Completing the square for a Hulthén potential with exponential terms

(a) A particle in three dimensions has H = −∇² + V with V = −6/(e^r − 1) + e^(−r) (ħ²/2m = 1). E₀ is its lowest energy. Bound E₀ from below by factorizing H, and from above by a trial state.
(b) As in (a), with V = −6/(e^r − 1) + 2e^(−r).

Bounds are rounded outwards (lower ones down, upper ones up). Gaps, and the percentages by which bounds miss, come from the rounded numbers as printed.

(a) The ground state has no node, so work among s states. On u = rψ, with u(0) = 0, H acts as −u″ + Vu. Put z = 1 − e^(−r) ∈ (0, 1), so that z′ = 1 − z and V = −6/z + 7 − z.

For real W(r), integrating ‖u′ + Wu‖² by parts gives H = A†A + U, with A = d/dr + W and U = V + W′ − W² (it is enough to treat u that vanish near r = 0). As A†A ≥ 0, E₀ ≥ inf U, and a number lies under U if the difference can be written with no negative term.

With W = a/z + b, U = −(a² + a)/z² + (−2ab + a − 6)/z + 7 − b² − z, and inf U is largest near a = −0.980 and b = 3.41. For W = 17/5 − 29/(30z),
  W′ = 29/(30z²) − 29/(30z) and W² = 841/(900z²) − 493/(75z) + 289/25
  U = 29/(900z²) − 59/(150z) − 114/25 − z
  z²(U + 149/25) = 29/900 − 59z/150 + 7z²/5 − z³ = (z − 1/6)²(3119/3000 − z) + (27/1000)(z − 19/54)² ≥ 0
so E₀ ≥ −149/25 = −5.96.

Upper bound. The mean energy of any trial state is at least E₀. The state u = z e^(−ar) has ⟨zⁿ⁺¹⟩/⟨zⁿ⟩ = (n + 3)/(2a + n + 3), and kinetic energy a(a + 1). So ⟨H⟩ = a(a + 1) − 6(a + 1) + 7 − 3/(2a + 3), which has a minimum near a = 2.45, and a = 5/2 gives E₀ ≤ 35/4 − 21 + 7 − 3/8 = −45/8 = −5.625.

So −5.960 ≤ E₀ ≤ −5.625, a gap of 6.0% of the binding energy. Numerically (uncertified) E₀ ≈ −5.6277. On the same scale the lower bound misses it by 5.9%, and the upper by 0.048%. In the numerical state, ⟨A†A⟩ makes up 3% of E₀ + 149/25 and ⟨U + 149/25⟩ the other 97%.

(b) Put z = 1 − e^(−r) ∈ (0, 1), so that z′ = 1 − z and V = −6/z + 8 − 2z.

With W = a/z + b, U = −(a² + a)/z² + (−2ab + a − 6)/z + 8 − b² − 2z, and inf U is largest near a = −0.960 and b = 3.32. For W = 33/10 − 19/(20z),
  W′ = 19/(20z²) − 19/(20z) and W² = 361/(400z²) − 627/(100z) + 1089/100
  U = 19/(400z²) − 17/(25z) − 289/100 − 2z
  z²(U + 449/80) = 19/400 − 17z/25 + 1089z²/400 − 2z³ = 2(z − 3/20)²(1 − z) + (49/400)(z − 1/7)² ≥ 0
so E₀ ≥ −449/80 = −5.6125.

Upper bound. The state u = z e^(−ar) has ⟨zⁿ⁺¹⟩/⟨zⁿ⟩ = (n + 3)/(2a + n + 3), and kinetic energy a(a + 1). So ⟨H⟩ = a(a + 1) − 6(a + 1) + 8 − 6/(2a + 3), which has a minimum near a = 2.40, and a = 7/3 gives E₀ ≤ 70/9 − 20 + 8 − 18/23 = −1036/207 < −5.0048.

So −5.6125 ≤ E₀ ≤ −5.0048, a gap of 12% of the binding energy. Numerically (uncertified) E₀ ≈ −5.01105. On the same scale the lower bound misses it by 12%, and the upper by 0.12%. In the numerical state, ⟨A†A⟩ makes up 3% of E₀ + 449/80 and ⟨U + 449/80⟩ the other 97%.